A two-electron GaN quantum dot in a magnetic field

Two electrons move in a continuous plane with ħω₀ = 1 meV of parabolic confinement and a perpendicular field of 5 T. GaN is modelled by one band with m* = 0.2, dielectric constant 9.5 and |g*| = 2, taking 1 hartree = 27211.4 meV and μ_B = 0.057884 meV/T as exact. Is the ground state a singlet or a triplet?

Bounds on ε, on energies and on the fields at which levels change order are rounded outwards (lower ones down, upper ones up). Percentages come from the printed bounds.

In meV, ½ħω_c = 0.057884 × 5/0.2 = 1.4471, ħω = √(1² + 1.4471²) = 1.7590, and the effective hartree is 27211.4 × 0.2/9.5² = 60.302. So the relative motion is p² + r²/4 + λ/r with λ = √(60.302/1.7590) = 5.8551. If λ/r raises its lowest level of angular momentum m by ε, the energy is 1.7590(2 + m + ε) − 1.4471m, less 2 × 0.057884 × 5 = 0.5788 for the triplets of odd m. Only m ≥ 0 can win.

In the free state, Bazley gives ε ≥ min(λ/⟨r⟩, 2), and first order ε ≤ λ⟨r⟩/(2m + 1). The tangent 1/r ≥ 3/2a − r²/2a³ leaves an oscillator.
m | ⟨r⟩ | Bazley | a | tangent | first order
0 | √(π/2) | 2.000 | 2.4 | 3.6594 + 1(√0.1529 − 1), so 3.050 | 7.339
1 | (3/2)√(π/2) | 2.000 | 2.6 | 3.3779 + 2(√0.3337 − 1), so 2.533 | 3.670
2 | (15/8)√(π/2) | 2.000 | 2.9 | 3.0285 + 3(√0.5199 − 1), so 2.191 | 2.752
3 | (35/16)√(π/2) | 2.000 | 3.2 | 2.7446 + 4(√0.6426 − 1), so 1.951 | 2.294
4 | (315/128)√(π/2) | 1.898 | 3.4 | 2.5831 + 5(√0.7021 − 1), so 1.772 | 2.007
5 | (693/256)√(π/2) | 1.725 | 3.7 | 2.3737 + 6(√0.7688 − 1), so 1.634 | 1.806
6 | (3003/1024)√(π/2) | 1.593 | 3.9 | 2.2520 + 7(√0.8026 − 1), so 1.523 | 1.656

Now let f be that state times n powers of r. Rayleigh–Ritz gives upper bounds, and the inner projection λ/r ≥ λ|g⟩⟨g|r|g⟩⁻¹⟨g|, on the functions g = (free Hamiltonian − energy)f, gives lower ones.
m | at λ = 0 | simple bounds | n = 8
0 | 3.518 | [8.882, 16.428] | [10.06222, 10.06223]
1 | 3.251 | [7.706, 9.707] | [8.40507, 8.40508]
2 | 4.142 | [7.995, 8.983] | [8.44433, 8.44434]
3 | 3.875 | [7.392, 7.911] | [7.61926, 7.61927]
4 | 4.766 | [8.104, 8.296] | [8.11563, 8.11564]
5 | 4.499 | [7.532, 7.676] | [7.55342, 7.55343]
6 | 5.389 | [8.191, 8.303] | [8.21333, 8.21334]
The tangent at a = 4.2 puts m = 7 above 7.640 even with the Zeeman term, and rises by about 0.17 for each further m. So the ground state is the m = 5 triplet, with the m = 4 singlet 0.56220 to 0.56222 meV higher. Of the listed m, the simple bounds would leave m = 3 and 5 open.

The first five m have these energies at other fields, where a higher m may lie lower.
B (T) | ħω | λ | m = 0 | m = 1 | m = 2 | m = 3 | m = 4
0 | √(1 + 0²) = 1.000 | 7.765 | [6.524, 6.525] | [6.696, 6.697] | [7.144, 7.145] | [7.764, 7.765] | [8.487, 8.488]
1.25 | √(1 + 0.36178²) = 1.0634 | 7.530 | [6.837, 6.838] | [6.517, 6.518] | [6.785, 6.786] | [6.944, 6.945] | [7.503, 7.504]
2.5 | √(1 + 0.72355²) = 1.2343 | 6.990 | [7.661, 7.662] | [6.877, 6.878] | [7.027, 7.028] | [6.808, 6.809] | [7.292, 7.293]
7.5 | √(1 + 2.171²) = 2.390 | 5.023 | [12.769, 12.770] | [10.286, 10.287] | [10.306, 10.307] | [8.976, 8.977] | [9.589, 9.590]
10 | √(1 + 2.894²) = 3.062 | 4.438 | [15.507, 15.508] | [12.231, 12.232] | [12.280, 12.281] | [10.493, 10.494] | [11.268, 11.269]
15 | √(1 + 4.341²) = 4.455 | 3.679 | [20.864, 20.865] | [16.067, 16.068] | [16.259, 16.260] | [13.629, 13.630] | [14.795, 14.796]

These selected pairs of levels provably change order:
m | n | between (T) | width/upper end | time
0 and 1 | 2 | not resolved | – | –
0 and 1 | 3 | 0.25 and 1.54 | 84% | 0.47 s
0 and 1 | 4 | 0.4250 and 0.4345 | 2.2% | 0.25 s
0 and 1 | 6 | 0.42989 and 0.42990 | 0.0023% | 0.24 s
1 and 3 | 8 | 2.30674 and 2.30675 | 0.00043% | 0.29 s